# Completing a square for each off-diagonal term: one C–C σ bond and one C–O π bond of methylglyoxal with its C1–C2 bond stretched to 2.10 Å

Methylglyoxal (C₃H₄O₂, SMILES CC(=O)C=O, with its heavy atoms numbered from the left), with its C1–C2 bond stretched from 1.49 to 2.10 Å. Bond lengths in Å: C2–O3 1.20. We keep 4 electrons in 4 atom-centred combinations of RHF/6-31G* orbitals, and freeze the other 34. They are 1 = p(C2), 2 = p(O3), 3 = sp(C1→C2), 4 = sp(C2→C1). Only the repulsion integrals that round to at least 10 millihartree in size are kept, and the mean field of the others is included in h.

H = Σ h_pq E_pq + ½ Σ (pq|rs) (E_pq E_rs − δ_qr E_ps), where E_pq = a†_p↑ a_q↑ + a†_p↓ a_q↓. It is defined by these rounded integrals, in units of 5 millihartree, with h_pq = h_qp and (pq|rs) = (qp|rs) = (rs|pq). Any others are zero.
h11 = −326, h22 = −326, h33 = −253, h44 = −345, h12 = −31, h34 = −38
(11|11) = 128, (11|22) = 76, (11|33) = 57, (11|44) = 116, (22|22) = 162, (22|33) = 43, (22|44) = 69, (33|33) = 124, (33|44) = 73, (44|44) = 144
(14|14) = 12, (34|34) = 2
(22|12) = −3, (22|34) = −4, (44|12) = −3

Proved bounds are rounded outwards, the gaps between them come from the printed numbers, and a number after “at most” is rounded up. Means, estimates and other approximate numbers below are rounded one at a time, so a list of them can miss its exact total in the last digit, and one that shows as zero may just be small. The bounds and gains that are used to compare choices come from unrounded coefficients, so a proof with rounded ones can differ from them. Choices that are combined are tuned again together, so their gains do not simply add.

The aim is to bound the lowest energy E with two up and two down electrons from below, by using the Cauchy–Schwarz inequality to trade every term that moves electrons for terms that only count them.

## A trial state

H is small enough to diagonalize numerically, so we use the ground state and its energy to choose a short trial state, allowing up to nine configurations and 30 determinants in all. For an upper bound, mix these configurations, where |02↑↓⟩ means a†_2↑ a†_2↓ a†_3↑ a†_4↓ acting on the vacuum, and so on:
φ1 = |↑↓↑↓⟩ − |↑↓↓↑⟩ − |↓↑↑↓⟩ + |↓↑↓↑⟩
φ2 = |02↑↓⟩ − |02↓↑⟩
φ3 = |↑↓02⟩ − |↓↑02⟩
φ4 = |0202⟩
φ5 = |↑↓20⟩ − |↓↑20⟩
φ6 = |0220⟩
φ7 = |20↑↓⟩ − |20↓↑⟩
φ8 = |2002⟩
φ9 = |2020⟩
The determinant |↑↓↑↓⟩ has the energy −326 − 326 − 253 − 345 + 76 + 57 + 116 + 43 + 69 + 73 = −816. By the Slater–Condon rules, the lower triangle of ⟨φi|H + 816|φj⟩ is
φ1: −16
φ2: −148, 54
φ3: −168, 0, 104
φ4: 0, −92, −80, 56
φ5: −168, 0, 4, 0, 116
φ6: 0, −92, 0, 2, −68, 116
φ7: −136, 0, 0, 0, 0, 0, 206
φ8: 0, 0, −74, 0, 0, 0, −76, 186
φ9: 0, 0, 0, 0, −62, 0, −76, 2, 138
Take ψ = 50 φ1 + 50 φ2 + 39 φ3 + 45 φ4 + 32 φ5 + 29 φ6 + 21 φ7 + 15 φ8 + 14 φ9. Then ⟨ψ|H + 816|ψ⟩ = −2782196 and ⟨ψ|ψ⟩ = 24259, so E ≤ −816 − 2782196/24259 ≤ −930.68.

## The terms to pay for

Write a1 = a_1↑ and b1 = a_1↓, x1 = a1†a1 and y1 = b1†b1 for their occupations, x1′ = 1 − x1, and so on. Let D be the part of H that is diagonal in these occupations. The ground state can be taken even or odd under reversing all spins. Then a term and its mirror image have the same mean, so we add their coefficients, and we average over each determinant and its mirror image. Measured from −816, D has the values
|↑↓↓↑⟩ −12, |↑↑↓↓⟩ −2, |↑↓↑↓⟩ 0, |0↑↓2⟩ 16, |2↑↓0⟩ 22, |02↑↓⟩ 25, |↑2↓0⟩ 42, |↑↓02⟩ 52, |0202⟩ 56, |↑↓20⟩ 58, |↑20↓⟩ 61, |2↑0↓⟩ 62, |0↑2↓⟩ 62, |20↑↓⟩ 101, |2200⟩ 106, |↑0↓2⟩ 112, |0220⟩ 116, |↑02↓⟩ 137, |2020⟩ 138, |0022⟩ 176, |2002⟩ 186

The amplitude of a single hop can depend on the other occupations. Wherever the hop can act, we can rewrite it by using x + x′ = 1 and the fixed numbers of electrons: the x add up to 2 and the y add up to 2. We choose the form whose pieces will be cheapest, which usually means factors that are rarely 1 in ψ:
a2†a1: −62 − 6 y2 − 6 x4 − 6 y4 becomes −68 y1′ − 62 y1 − 6 x3′ − 6 y3′
a4†a3: −76 − 8 x2 − 8 y2 becomes −8 x1′ − 8 y1′ − 76 y3′ − 68 y3 − 8 y4′

The rest of H is then Σ t (X + X†), with these terms.

| term | X | t | 2t ⟨X⟩ in ψ |
| --- | --- | --- | --- |
| 1 | a1†b4†b1a4 | 12 | 0.00 |
| 2 | a3†b4†b3a4 | 2 | 1.31 |
| 3 | a4†b4†b1a1 | 12 | 0.00 |
| 4 | a4†b4†b3a3 | 2 | 0.66 |
| 5 | y1a2†a1 | −62 | −16.01 |
| 6 | y1′a2†a1 | −68 | −43.07 |
| 7 | x3′a2†a1 | −6 | −2.91 |
| 8 | y3′a2†a1 | −6 | −2.91 |
| 9 | x1′a4†a3 | −8 | −4.78 |
| 10 | y1′a4†a3 | −8 | −4.78 |
| 11 | y3a4†a3 | −68 | −27.72 |
| 12 | y3′a4†a3 | −76 | −40.51 |
| 13 | y4′a4†a3 | −8 | −3.26 |

## Choosing how to factor each term

If X = ±A†B, and α and β are positive with αβ ≥ t², then
α A†A + β B†B + t (X + X†) = (αA ± tB)†(αA ± tB)/α + (β − t²/α) B†B ≥ 0.
So the term can be traded for −α A†A − β B†B, which is diagonal. In a state where these two have the means p and q, the best ratio is α/β = q/p, and the trade costs 2|t| √(pq). We want the factoring with the smallest pq, among those with at most two fermion operators in each factor. To estimate p and q, use ψ, adding 0.001 to the probability of every determinant, without normalizing again, so that none is free.

Term 1, a1†b4†b1a4:
(b4a1)†(b1a4): ⟨x1y4⟩ ≈ 0.202 and ⟨x4y1⟩ ≈ 0.202, which costs about 4.85
−(b1†a1)†(b4†a4): ⟨x1y1′⟩ ≈ 0.320 and ⟨x4y4′⟩ ≈ 0.336, which costs about 7.87
(a4†a1)†(b4†b1): ⟨x1x4′⟩ ≈ 0.1835 and ⟨y1y4′⟩ ≈ 0.1835, which costs about 4.40
(b1†b4)†(a1†a4): ⟨y1′y4⟩ ≈ 0.364 and ⟨x1′x4⟩ ≈ 0.364, which costs about 8.74
−(a4†b4)†(a1†b1): ⟨x4′y4⟩ ≈ 0.336 and ⟨x1′y1⟩ ≈ 0.320, which costs about 7.87
(a4†b1†)†(a1†b4†): ⟨x4′y1′⟩ ≈ 0.292 and ⟨x1′y4′⟩ ≈ 0.292, which costs about 7.01
Take (a4†a1)†(b4†b1).

Term 6, y1′a2†a1:
(b1†a2)†(b1†a1): ⟨x2y1′⟩ ≈ 0.33325 and ⟨x1y1′⟩ ≈ 0.32002, which costs about 44.41
−(a1†b1†)†(a2†b1†): ⟨x1′y1′⟩ ≈ 0.33325 and ⟨x2′y1′⟩ ≈ 0.32002, which costs about 44.41
(y1′)†(a2†a1): ⟨y1′⟩ ≈ 0.6533 and ⟨x1x2′⟩ ≈ 0.3767, which costs about 67.47
(a1†a2)†(y1′): ⟨x1′x2⟩ ≈ 0.6473 and ⟨y1′⟩ ≈ 0.6533, which costs about 88.44
Take (b1†a2)†(b1†a1).

Term 10, y1′a4†a3:
(b1†a4)†(b1†a3): ⟨x4y1′⟩ ≈ 0.3613 and ⟨x3y1′⟩ ≈ 0.2920, which costs about 5.20
−(a3†b1†)†(a4†b1†): ⟨x3′y1′⟩ ≈ 0.3613 and ⟨x4′y1′⟩ ≈ 0.2920, which costs about 5.20
(y1′)†(a4†a3): ⟨y1′⟩ ≈ 0.6533 and ⟨x3x4′⟩ ≈ 0.4665, which costs about 8.83
(a3†a4)†(y1′): ⟨x3′x4⟩ ≈ 0.5575 and ⟨y1′⟩ ≈ 0.6533, which costs about 9.66
Take (b1†a4)†(b1†a3).

Term 12, y3′a4†a3:
(b3†a4)†(b3†a3): ⟨x4y3′⟩ ≈ 0.2271 and ⟨x3y3′⟩ ≈ 0.3363, which costs about 42.01
−(a3†b3†)†(a4†b3†): ⟨x3′y3′⟩ ≈ 0.2271 and ⟨x4′y3′⟩ ≈ 0.3363, which costs about 42.01
(y3′)†(a4†a3): ⟨y3′⟩ ≈ 0.5635 and ⟨x3x4′⟩ ≈ 0.4665, which costs about 77.93
(a3†a4)†(y3′): ⟨x3′x4⟩ ≈ 0.5575 and ⟨y3′⟩ ≈ 0.5635, which costs about 85.19
Take (b3†a4)†(b3†a3).

## Balancing the squares

Factor the other terms by the same rule. The bound will be the lowest value of what is left of D, so no determinant may be lowered too far. Each proof is tuned with a small margin for rounding and a slight preference for small α and β, which can lower its bound a little. With the ratios that suit ψ, |2↑↓0⟩ would be left at about −220.1. Shifting the ratios numerically, to make the lowest value as high as possible, gives these.

| term | t | X | α A†A | β B†B | slack in ψ |
| --- | --- | --- | --- | --- | --- |
| 1 | 12 | (a4†a1)†(b4†b1) | 12 x1x4′ | 12 y1y4′ | 4.12 |
| 2 | 2 | (b4a3)†(b3a4) | 2 x3y4 | 2 x4y3 | 2.62 |
| 3 | 12 | (b4a4)†(b1a1) | 12 x4y4 | 12 x1y1 | 3.26 |
| 4 | 2 | (b4a4)†(b3a3) | 2 x4y4 | 2 x3y3 | 1.35 |
| 5 | −62 | (b1a2)†(b1a1) | 59.23 x2y1 | 64.9 x1y1 | 5.89 |
| 6 | −68 | (b1†a2)†(b1†a1) | 68 x2y1′ | 68 x1y1′ | 0.13 |
| 7 | −6 | −(a1†a3†)†(a2†a3†) | 6 x1′x3′ | 6 x2′x3′ | 0.36 |
| 8 | −6 | (b3†a2)†(b3†a1) | 6 x2y3′ | 6 x1y3′ | 0.36 |
| 9 | −8 | −(a1†a3†)†(a1†a4†) | 8 x1′x3′ | 8.01 x1′x4′ | 0.30 |
| 10 | −8 | (b1†a4)†(b1†a3) | 8 x4y1′ | 8 x3y1′ | 0.30 |
| 11 | −68 | (b3a4)†(b3a3) | 64.86 x4y3 | 71.3 x3y3 | 2.58 |
| 12 | −76 | (b3†a4)†(b3†a3) | 76 x4y3′ | 76 x3y3′ | 0.95 |
| 13 | −8 | (b4†a4)†(b4†a3) | 8 x4y4′ | 8 x3y4′ | 0.38 |

What is left of D is
|↑↓↓↑⟩ −166.05, |↑↑↓↓⟩ −166, |↑↓↑↓⟩ −166.045, |0↑↓2⟩ −161.43, |2↑↓0⟩ −153.515, |02↑↓⟩ −141.435, |↑2↓0⟩ −116.62, |↑↓02⟩ −121.615, |0202⟩ −130, |↑↓20⟩ −106.92, |↑20↓⟩ −106.615, |2↑0↓⟩ −110.515, |0↑2↓⟩ −103.735, |20↑↓⟩ −70.33, |2200⟩ −66.13, |↑0↓2⟩ −53.43, |0220⟩ −49.31, |↑02↓⟩ −28.73, |2020⟩ −44.2, |0022⟩ 3.84, |2002⟩ 7.1
Its lowest value gives E ≥ −816 − 166.05 = −982.05. That is at most 51.37 below the upper bound. The slacks in the table account for 22.60, and determinants that are left above the lowest for 28.77.

## Looking for better squares

No ratios can do much better with these squares, because they can't rule out a mixture of determinants with about these probabilities, each including its mirror image, in which the terms lower the energy by as much as the squares allow:
|↑↑↓↓⟩ 1.000
These are rounded, and any under 0.000001 are left out, so they may not add up to exactly 1.

A new square can help only if it rules that mixture out.
- Another factoring can help only if its pq is smaller for the mixture.
- Putting 1 = a†a + aa† between A† and B, for any spin orbital, gives factors with one more fermion operator, which lower fewer determinants.
- A square of two products lets its term lower the energy, whatever its sign in ψ. If the term doesn't really lower the energy, add a third product that cancels the other two on ψ. Its cross terms change other terms' coefficients.

For each term, we scan all the other factorings, and all the ways to insert 1 just once in its present factoring, to find which cost least for the mixture. We also scan the terms' factors for a third product that cancels well. The candidates are the most promising few of each kind, judged by their costs and by the terms' signs in ψ.

With the best unrounded ratios, the squares so far give about −982.00. Here are the candidates that the scan picks, with costs from the unrounded probabilities, and each with the rise from that when all the ratios are balanced again (computed, not proved).
1. Insert x2 + x2′ in term 1, for −(a4†a2a1)†(b4†b1a2) + (a2†a4†a1)†(a2†b4†b1). Its cost for the mixture goes from 12.00 to 0.00. Rise: 6.87.
2. Factor some of term 6 as −(a1†b1†)†(a2†b1†). Its cost for the mixture goes from 68.00 to 0.00. Rise: 12.28.
3. Insert x1 + x1′ in term 6, for −(a1†b1†a2)†(x1b1†). Its cost for the mixture goes from 68.00 to 0.00. Rise: 19.09.
4. Square b3a4 − b3a3 − 0.38 b4a3 for term 11. That term's full cost for the mixture is 0.00, and it contributes −27.72 in ψ. Rise: 0.00.
5. Factor some of term 12 as −(a3†b3†)†(a4†b3†). Its cost for the mixture goes from 76.00 to 0.00. Rise: 20.23.
6. Insert x3 + x3′ in term 12, for −(a3†b3†a4)†(x3b3†). Its cost for the mixture goes from 76.00 to 0.00. Rise: 20.23.
7. Square b3†a4 − b3†a3 − 0.3 b4†a3 for term 12. That term's full cost for the mixture is 76.00, and it contributes −40.51 in ψ. Rise: 0.00.
8. Square b4†a4 − b4†a3 + 0.38 b3†a3 for term 13. That term's full cost for the mixture is 8.00, and it contributes −3.26 in ψ. Rise: 0.00.
We add them in turn, largest rise first, and keep up to four that each gain more than 0.03 plus 6% of the gap to the upper bound, both alone and on top of those already kept. If together they close less than 15% of that gap, we keep none.
Take candidate 6, for a bound of about −961.77.

What can't be ruled out now is a mixture of determinants with about these probabilities, each including its mirror image, in which the terms lower the energy by as much as the squares allow:
|↑↓↓↑⟩ 0.233, |↑↓↑↓⟩ 0.154, |2↑↓0⟩ 0.317, |0202⟩ 0.218, |↑↓20⟩ 0.077
These are rounded, and any under 0.000001 are left out, so they may not add up to exactly 1.

With the best unrounded ratios, the squares so far give about −961.77. Here are the candidates that the scan picks, with costs from the unrounded probabilities, and each with the rise from that when all the ratios are balanced again (computed, not proved).
1. Factor some of term 1 as (b4a1)†(b1a4). Its cost for the mixture goes from 10.39 to 1.85. Rise: 6.65.
2. Insert x4 + x4′ in term 1, for (x4′a1)†(b4†b1a4). Its cost for the mixture goes from 10.39 to 4.39. Rise: 4.86.
3. Factor some of term 5 as −(a1†b1)†(a2†b1). Its cost for the mixture goes from 43.69 to 23.81. Rise: 5.22.
4. Insert x2 + x2′ in term 5, for −(x2b1)†(a2†b1a1). Its cost for the mixture goes from 43.69 to 30.89. Rise: 10.79.
5. Insert y4 + y4′ in term 6, for (b1†b4a2)†(b1†b4a1) + (b1†b4†a2)†(b1†b4†a1). Its cost for the mixture goes from 30.60 to 17.64. Rise: 2.86.
6. Square b3a4 − b3a3 − 0.38 b4a3 for term 11. That term's full cost for the mixture is 16.60, and it contributes −27.72 in ψ. Rise: 0.00.
7. Square b3†a4 − b3†a3 − 0.3 b4†a3 for term 12. That term's full cost for the mixture is 42.14, and it contributes −40.51 in ψ. Rise: 0.72.
8. Square b4†a4 − b4†a3 + 0.38 b3†a3 for term 13. That term's full cost for the mixture is 3.42, and it contributes −3.26 in ψ. Rise: 0.00.
Take candidates 1, 4 and 5, for a bound of about −947.03. The other large rises overlap with these.

We allow only two rounds, so we stop here.

## The improved proof

| term | t | X | α A†A | β B†B | slack in ψ |
| --- | --- | --- | --- | --- | --- |
| 1 | 12 | (b4a1)†(b1a4) | 12 x1y4 | 12 x4y1 | 4.64 |
| 2 | 2 | (b4a3)†(b3a4) | 2 x3y4 | 2 x4y3 | 2.62 |
| 3 | 12 | (b4a4)†(b1a1) | 6.96 x4y4 | 20.7 x1y1 | 2.63 |
| 4 | 2 | (b4a4)†(b3a3) | 1.66 x4y4 | 2.41 x3y3 | 1.33 |
| 5 | −62 | −(x2b1)†(a2†b1a1) | 30.51 x2y1 | 126 x1x2′y1 | 0.24 |
| 6 | −68 | (b1†b4a2)†(b1†b4a1) | 66.06 x2y1′y4 | 70 x1y1′y4 | 0.07 |
| 6 | −68 | (b1†b4†a2)†(b1†b4†a1) | 88.2 x2y1′y4′ | 52.43 x1y1′y4′ | 0.55 |
| 7 | −6 | −(a1†a3†)†(a2†a3†) | 2.75 x1′x3′ | 13.1 x2′x3′ | 0.59 |
| 8 | −6 | (b3†a2)†(b3†a1) | 5.28 x2y3′ | 6.82 x1y3′ | 0.26 |
| 9 | −8 | −(a1†a3†)†(a1†a4†) | 4.64 x1′x3′ | 13.8 x1′x4′ | 0.76 |
| 10 | −8 | (b1†a4)†(b1†a3) | 7.84 x4y1′ | 8.17 x3y1′ | 0.29 |
| 11 | −68 | (b3a4)†(b3a3) | 44.04 x4y3 | 105 x3y3 | 0.05 |
| 12 | −76 | −(a3†b3†a4)†(x3b3†) | 91.8 x3′x4y3′ | 62.92 x3y3′ | 0.11 |
| 13 | −8 | (b4†a4)†(b4†a3) | 4.48 x4y4′ | 14.3 x3y4′ | 0.02 |

What is left of D is
|↑↓↓↑⟩ −131.2, |↑↑↓↓⟩ −122.88, |↑↓↑↓⟩ −131.165, |0↑↓2⟩ −96.75, |2↑↓0⟩ −118.975, |02↑↓⟩ −131.09, |↑2↓0⟩ −91.72, |↑↓02⟩ −130.89, |0202⟩ −130.99, |↑↓20⟩ −116.165, |↑20↓⟩ −94.81, |2↑0↓⟩ −113.105, |0↑2↓⟩ −130.84, |20↑↓⟩ −125.38, |2200⟩ 42.69, |↑0↓2⟩ −9.57, |0220⟩ −115.88, |↑02↓⟩ −54.905, |2020⟩ −130.41, |0022⟩ −4.08, |2002⟩ −105.04
Its lowest value gives E ≥ −816 − 131.2 = −947.2. That is at most 16.52 below the upper bound. The slacks in the table account for 14.16, and determinants that are left above the lowest for 2.35. Rounding accounts for the remaining 0.01.

## Result

So −947.20 ≤ E ≤ −930.68 is proved for this Hamiltonian. The window is 16.52 wide (about 83 millihartree), against the 102.68 by which the upper bound lies below the lowest determinant. Diagonalizing in floating point gives E ≈ −931.12, which isn't part of the proof.

# The same method for one C–C σ bond and one C–O π bond of methylglyoxal with its C1–C2 bond stretched to 2.50 Å

Methylglyoxal (C₃H₄O₂, SMILES CC(=O)C=O, with its heavy atoms numbered from the left), with its C1–C2 bond stretched from 1.49 to 2.50 Å. Bond lengths in Å: C2–O3 1.20. We keep 4 electrons in 4 atom-centred combinations of RHF/6-31G* orbitals, and freeze the other 34. They are 1 = p(C2), 2 = p(O3), 3 = sp(C1→C2), 4 = sp(C2→C1). Only the repulsion integrals that round to at least 10 millihartree in size are kept, and the mean field of the others is included in h.

H = Σ h_pq E_pq + ½ Σ (pq|rs) (E_pq E_rs − δ_qr E_ps), where E_pq = a†_p↑ a_q↑ + a†_p↓ a_q↓. It is defined by these rounded integrals, in units of 5 millihartree, with h_pq = h_qp and (pq|rs) = (qp|rs) = (rs|pq). Any others are zero.
h11 = −317, h22 = −325, h33 = −229, h44 = −335, h12 = −31, h34 = −23
(11|11) = 128, (11|22) = 76, (11|33) = 51, (11|44) = 112, (22|22) = 162, (22|33) = 42, (22|44) = 67, (33|33) = 109, (33|44) = 62, (44|44) = 137
(14|14) = 12, (34|34) = 2
(11|34) = −2, (22|12) = −3, (22|34) = −5, (44|12) = −3

The aim is to bound the lowest energy E with two up and two down electrons from below, by using the Cauchy–Schwarz inequality to trade every term that moves electrons for terms that only count them.

## A trial state

H is small enough to diagonalize numerically, so we use the ground state and its energy to choose a short trial state, allowing up to nine configurations and 30 determinants in all. For an upper bound, mix these configurations, where |02↑↓⟩ means a†_2↑ a†_2↓ a†_3↑ a†_4↓ acting on the vacuum, and so on:
φ1 = |↑↓↑↓⟩ − |↑↓↓↑⟩ − |↓↑↑↓⟩ + |↓↑↓↑⟩
φ2 = |02↑↓⟩ − |02↓↑⟩
φ3 = |↑↓02⟩ − |↓↑02⟩
φ4 = |0202⟩
φ5 = |20↑↓⟩ − |20↓↑⟩
φ6 = |↑↓20⟩ − |↓↑20⟩
φ7 = |0220⟩
φ8 = |2002⟩
φ9 = |2020⟩
The determinant |↑↓↑↓⟩ has the energy −317 − 325 − 229 − 335 + 76 + 51 + 112 + 42 + 67 + 62 = −796. By the Slater–Condon rules, the lower triangle of ⟨φi|H + 796|φj⟩ is
φ1: −16
φ2: −148, 52
φ3: −120, 0, 86
φ4: 0, −66, −80, 43
φ5: −136, 0, 0, 0, 208
φ6: −120, 0, 4, 0, 0, 134
φ7: 0, −66, 0, 2, 0, −68, 127
φ8: 0, 0, −74, 0, −54, 0, 0, 181
φ9: 0, 0, 0, 0, −54, −62, 0, 2, 145
Take ψ = 50 φ1 + 50 φ2 + 39 φ3 + 47 φ4 + 21 φ5 + 25 φ6 + 22 φ7 + 15 φ8 + 11 φ9. Then ⟨ψ|H + 796|ψ⟩ = −2173123 and ⟨ψ|ψ⟩ = 23213, so E ≤ −796 − 2173123/23213 ≤ −889.61.

## The terms to pay for

The ground state can be taken even or odd under reversing all spins. Then a term and its mirror image have the same mean, so we add their coefficients, and we average over each determinant and its mirror image. Measured from −796, D has the values
|↑↓↓↑⟩ −12, |↑↑↓↓⟩ −2, |↑↓↑↓⟩ 0, |0↑↓2⟩ 7, |02↑↓⟩ 24, |2↑↓0⟩ 32, |↑↓02⟩ 43, |0202⟩ 43, |↑2↓0⟩ 49, |↑20↓⟩ 54, |0↑2↓⟩ 60, |2↑0↓⟩ 61, |↑↓20⟩ 67, |20↑↓⟩ 102, |↑0↓2⟩ 102, |2200⟩ 106, |0220⟩ 127, |↑02↓⟩ 131, |2020⟩ 145, |0022⟩ 158, |2002⟩ 181

The amplitude of a single hop can depend on the other occupations. Wherever the hop can act, we can rewrite it by using x + x′ = 1 and the fixed numbers of electrons: the x add up to 2 and the y add up to 2. We choose the form whose pieces will be cheapest, which usually means factors that are rarely 1 in ψ:
a2†a1: −62 − 6 y2 − 6 x4 − 6 y4 becomes −68 y1′ − 62 y1 − 6 x3′ − 6 y3′
a4†a3: −46 − 4 x1 − 4 y1 − 10 x2 − 10 y2 becomes −6 x1′ − 6 y1′ − 54 y3′ − 44 y3 − 10 y4′

The rest of H is then Σ t (X + X†), with these terms.

| term | X | t | 2t ⟨X⟩ in ψ |
| --- | --- | --- | --- |
| 1 | a1†b4†b1a4 | 12 | 0.00 |
| 2 | a3†b4†b3a4 | 2 | 1.37 |
| 3 | a4†b4†b1a1 | 12 | 0.00 |
| 4 | a4†b4†b3a3 | 2 | 0.54 |
| 5 | y1a2†a1 | −62 | −15.81 |
| 6 | y1′a2†a1 | −68 | −43.26 |
| 7 | x3′a2†a1 | −6 | −3.09 |
| 8 | y3′a2†a1 | −6 | −3.09 |
| 9 | x1′a4†a3 | −6 | −3.44 |
| 10 | y1′a4†a3 | −6 | −3.44 |
| 11 | y3a4†a3 | −44 | −14.52 |
| 12 | y3′a4†a3 | −54 | −30.54 |
| 13 | y4′a4†a3 | −10 | −3.30 |

## Choosing how to factor each term

Term 1, a1†b4†b1a4:
(b4a1)†(b1a4): ⟨x1y4⟩ ≈ 0.211 and ⟨x4y1⟩ ≈ 0.211, which costs about 5.06
−(b1†a1)†(b4†a4): ⟨x1y1′⟩ ≈ 0.3168 and ⟨x4y4′⟩ ≈ 0.3511, which costs about 8.00
(a4†a1)†(b4†b1): ⟨x1x4′⟩ ≈ 0.171 and ⟨y1y4′⟩ ≈ 0.171, which costs about 4.10
(b1†b4)†(a1†a4): ⟨y1′y4⟩ ≈ 0.388 and ⟨x1′x4⟩ ≈ 0.388, which costs about 9.31
−(a4†b4)†(a1†b1): ⟨x4′y4⟩ ≈ 0.3511 and ⟨x1′y1⟩ ≈ 0.3168, which costs about 8.00
(a4†b1†)†(a1†b4†): ⟨x4′y1′⟩ ≈ 0.272 and ⟨x1′y4′⟩ ≈ 0.272, which costs about 6.53
Take (a4†a1)†(b4†b1).

Term 6, y1′a2†a1:
(b1†a2)†(b1†a1): ⟨x2y1′⟩ ≈ 0.3404 and ⟨x1y1′⟩ ≈ 0.3168, which costs about 44.66
−(a1†b1†)†(a2†b1†): ⟨x1′y1′⟩ ≈ 0.3404 and ⟨x2′y1′⟩ ≈ 0.3168, which costs about 44.66
(y1′)†(a2†a1): ⟨y1′⟩ ≈ 0.657 and ⟨x1x2′⟩ ≈ 0.373, which costs about 67.32
(a1†a2)†(y1′): ⟨x1′x2⟩ ≈ 0.6513 and ⟨y1′⟩ ≈ 0.6573, which costs about 88.98
Take (b1†a2)†(b1†a1).

Term 10, y1′a4†a3:
(b1†a4)†(b1†a3): ⟨x4y1′⟩ ≈ 0.385 and ⟨x3y1′⟩ ≈ 0.272, which costs about 3.88
−(a3†b1†)†(a4†b1†): ⟨x3′y1′⟩ ≈ 0.385 and ⟨x4′y1′⟩ ≈ 0.272, which costs about 3.88
(y1′)†(a4†a3): ⟨y1′⟩ ≈ 0.657 and ⟨x3x4′⟩ ≈ 0.434, which costs about 6.41
(a3†a4)†(y1′): ⟨x3′x4⟩ ≈ 0.590 and ⟨y1′⟩ ≈ 0.657, which costs about 7.47
Take (b1†a4)†(b1†a3).

Term 12, y3′a4†a3:
(b3†a4)†(b3†a3): ⟨x4y3′⟩ ≈ 0.245 and ⟨x3y3′⟩ ≈ 0.351, which costs about 31.67
−(a3†b3†)†(a4†b3†): ⟨x3′y3′⟩ ≈ 0.245 and ⟨x4′y3′⟩ ≈ 0.351, which costs about 31.67
(y3′)†(a4†a3): ⟨y3′⟩ ≈ 0.596 and ⟨x3x4′⟩ ≈ 0.434, which costs about 54.93
(a3†a4)†(y3′): ⟨x3′x4⟩ ≈ 0.590 and ⟨y3′⟩ ≈ 0.596, which costs about 64.04
Take (b3†a4)†(b3†a3).

## Balancing the squares

Factor the other terms by the same rule. With the ratios that suit ψ, |2↑↓0⟩ would be left at about −206.4. Shifting the ratios numerically, to make the lowest value as high as possible, gives these.

| term | t | X | α A†A | β B†B | slack in ψ |
| --- | --- | --- | --- | --- | --- |
| 1 | 12 | (a4†a1)†(b4†b1) | 12 x1x4′ | 12 y1y4′ | 3.81 |
| 2 | 2 | (b4a3)†(b3a4) | 2 x3y4 | 2 x4y3 | 2.74 |
| 3 | 12 | (b4a4)†(b1a1) | 12 x4y4 | 12 x1y1 | 3.47 |
| 4 | 2 | (b4a4)†(b3a3) | 2 x4y4 | 2 x3y3 | 1.17 |
| 5 | −62 | (b1a2)†(b1a1) | 62 x2y1 | 62 x1y1 | 6.55 |
| 6 | −68 | (b1†a2)†(b1†a1) | 68 x2y1′ | 68 x1y1′ | 0.21 |
| 7 | −6 | −(a1†a3†)†(a2†a3†) | 6 x1′x3′ | 6 x2′x3′ | 0.38 |
| 8 | −6 | (b3†a2)†(b3†a1) | 6 x2y3′ | 6 x1y3′ | 0.38 |
| 9 | −6 | −(a1†a3†)†(a1†a4†) | 6 x1′x3′ | 6 x1′x4′ | 0.40 |
| 10 | −6 | (b1†a4)†(b1†a3) | 6 x4y1′ | 6 x3y1′ | 0.40 |
| 11 | −44 | (b3a4)†(b3a3) | 44 x4y3 | 44 x3y3 | 4.04 |
| 12 | −54 | (b3†a4)†(b3†a3) | 54 x4y3′ | 54 x3y3′ | 0.67 |
| 13 | −10 | (b4†a4)†(b4†a3) | 10 x4y4′ | 10 x3y4′ | 0.92 |

What is left of D is
|↑↓↓↑⟩ −145, |↑↑↓↓⟩ −146, |↑↓↑↓⟩ −145, |0↑↓2⟩ −134, |02↑↓⟩ −118, |2↑↓0⟩ −132, |↑↓02⟩ −108, |0202⟩ −117, |↑2↓0⟩ −100, |↑20↓⟩ −104, |0↑2↓⟩ −66, |2↑0↓⟩ −100, |↑↓20⟩ −72, |20↑↓⟩ −46, |↑0↓2⟩ −30, |2200⟩ −66, |0220⟩ −9, |↑02↓⟩ 2, |2020⟩ −9, |0022⟩ 38, |2002⟩ 27
Its lowest value gives E ≥ −796 − 146 = −942. That is at most 52.39 below the upper bound. The slacks in the table account for 25.14, and determinants that are left above the lowest for 27.23. Rounding accounts for the remaining 0.02.

## Looking for better squares

No ratios can do much better with these squares, because they can't rule out a mixture of determinants with about these probabilities, each including its mirror image, in which the terms lower the energy by as much as the squares allow:
|↑↑↓↓⟩ 1.000
These are rounded, and any under 0.000001 are left out, so they may not add up to exactly 1.

With the best unrounded ratios, the squares so far give about −942.00. Here are the candidates that the scan picks, with costs from the unrounded probabilities, and each with the rise from that when all the ratios are balanced again (computed, not proved).
1. Insert x2 + x2′ in term 1, for −(a4†a2a1)†(b4†b1a2) + (a2†a4†a1)†(a2†b4†b1). Its cost for the mixture goes from 12.00 to 0.00. Rise: 7.13.
2. Factor some of term 6 as −(a1†b1†)†(a2†b1†). Its cost for the mixture goes from 68.00 to 0.00. Rise: 14.93.
3. Insert x2 + x2′ in term 6, for −(x2b1†)†(a2†b1†a1). Its cost for the mixture goes from 68.00 to 0.00. Rise: 19.53.
4. Square b3a4 − b3a3 − 0.52 b4a3 for term 11. That term's full cost for the mixture is 0.00, and it contributes −14.52 in ψ. Rise: 0.00.
5. Factor some of term 12 as −(a3†b3†)†(a4†b3†). Its cost for the mixture goes from 54.00 to 0.00. Rise: 19.41.
6. Insert x3 + x3′ in term 12, for −(a3†b3†a4)†(x3b3†). Its cost for the mixture goes from 54.00 to 0.00. Rise: 19.53.
7. Square b3†a4 − b3†a3 − 0.37 b4†a3 for term 12. That term's full cost for the mixture is 54.00, and it contributes −30.54 in ψ. Rise: 0.00.
8. Square b4†a4 − b4†a3 + 0.52 b3†a3 for term 13. That term's full cost for the mixture is 10.00, and it contributes −3.30 in ψ. Rise: 0.00.
Take candidate 3, for a bound of about −922.47.

What can't be ruled out now is a mixture of determinants with about these probabilities, each including its mirror image, in which the terms lower the energy by as much as the squares allow:
|↑↓↓↑⟩ 0.244, |↑↓↑↓⟩ 0.153, |2↑↓0⟩ 0.338, |0202⟩ 0.221, |↑↓20⟩ 0.043
These are rounded, and any under 0.000001 are left out, so they may not add up to exactly 1.

With the best unrounded ratios, the squares so far give about −922.47. Here are the candidates that the scan picks, with costs from the unrounded probabilities, and each with the rise from that when all the ratios are balanced again (computed, not proved).
1. Factor some of term 1 as (b4a1)†(b1a4). Its cost for the mixture goes from 10.47 to 1.84. Rise: 7.01.
2. Insert x4 + x4′ in term 1, for (x4′a1)†(b4†b1a4). Its cost for the mixture goes from 10.47 to 4.39. Rise: 4.90.
3. Factor some of term 5 as −(a1†b1)†(a2†b1). Its cost for the mixture goes from 44.98 to 23.93. Rise: 3.18.
4. Insert x2 + x2′ in term 5, for −(x2b1)†(a2†b1a1). Its cost for the mixture goes from 44.98 to 31.81. Rise: 11.05.
5. Square b3a4 − b3a3 − 0.52 b4a3 for term 11. That term's full cost for the mixture is 8.15, and it contributes −14.52 in ψ. Rise: 0.00.
6. Insert y1 + y1′ in term 12, for (b3†b1a4)†(b3†b1a3) + (b1†b3†a4)†(b1†b3†a3). Its cost for the mixture goes from 30.81 to 14.08. Rise: 3.88.
7. Square b3†a4 − b3†a3 − 0.37 b4†a3 for term 12. That term's full cost for the mixture is 30.81, and it contributes −30.54 in ψ. Rise: 0.46.
8. Square b4†a4 − b4†a3 + 0.52 b3†a3 for term 13. That term's full cost for the mixture is 4.11, and it contributes −3.30 in ψ. Rise: 0.00.
Take candidates 1 and 4, for a bound of about −909.17.

We allow only two rounds, so we stop here.

## The improved proof

| term | t | X | α A†A | β B†B | slack in ψ |
| --- | --- | --- | --- | --- | --- |
| 1 | 12 | (b4a1)†(b1a4) | 12 x1y4 | 12 x4y1 | 4.85 |
| 2 | 2 | (b4a3)†(b3a4) | 2 x3y4 | 2 x4y3 | 2.74 |
| 3 | 12 | (b4a4)†(b1a1) | 6.19 x4y4 | 23.3 x1y1 | 2.69 |
| 4 | 2 | (b4a4)†(b3a3) | 1.06 x4y4 | 3.8 x3y3 | 1.10 |
| 5 | −62 | −(x2b1)†(a2†b1a1) | 32.31 x2y1 | 119 x1x2′y1 | 0.43 |
| 6 | −68 | −(x2b1†)†(a2†b1†a1) | 66.54 x2y1′ | 69.5 x1x2′y1′ | 0.19 |
| 7 | −6 | −(a1†a3†)†(a2†a3†) | 4.05 x1′x3′ | 8.9 x2′x3′ | 0.23 |
| 8 | −6 | (b3†a2)†(b3†a1) | 4.02 x2y3′ | 8.96 x1y3′ | 0.24 |
| 9 | −6 | −(a1†a3†)†(a1†a4†) | 4.05 x1′x3′ | 8.9 x1′x4′ | 0.43 |
| 10 | −6 | (b1†a4)†(b1†a3) | 4.11 x4y1′ | 8.78 x3y1′ | 0.42 |
| 11 | −44 | (b3a4)†(b3a3) | 20.23 x4y3 | 95.7 x3y3 | 0.04 |
| 12 | −54 | (b3†a4)†(b3†a3) | 66.2 x4y3′ | 44.05 x3y3′ | 0.14 |
| 13 | −10 | (b4†a4)†(b4†a3) | 6.67 x4y4′ | 15 x3y4′ | 0.18 |

What is left of D is
|↑↓↓↑⟩ −113.345, |↑↑↓↓⟩ −113.23, |↑↓↑↓⟩ −113.3, |0↑↓2⟩ −113.31, |02↑↓⟩ −96.97, |2↑↓0⟩ −100.96, |↑↓02⟩ −110.4, |0202⟩ −113.22, |↑2↓0⟩ −36.41, |↑20↓⟩ −56.41, |0↑2↓⟩ −111.005, |2↑0↓⟩ −101.81, |↑↓20⟩ −107.245, |20↑↓⟩ −98.705, |↑0↓2⟩ −25.745, |2200⟩ 37.41, |0220⟩ −71.72, |↑02↓⟩ −42.59, |2020⟩ −111.8, |0022⟩ 14.13, |2002⟩ −76.61
Its lowest value gives E ≥ −796 − 113.345 = −909.345. That is at most 19.74 below the upper bound. The slacks in the table account for 13.68, and determinants that are left above the lowest for 6.05. Rounding accounts for the remaining 0.01.

## Result

So, rounding outwards, −909.35 ≤ E ≤ −889.61 is proved for this Hamiltonian. The window is 19.74 wide (about 99 millihartree), against the 81.61 by which the upper bound lies below the lowest determinant. Diagonalizing in floating point gives E ≈ −890.17, which isn't part of the proof.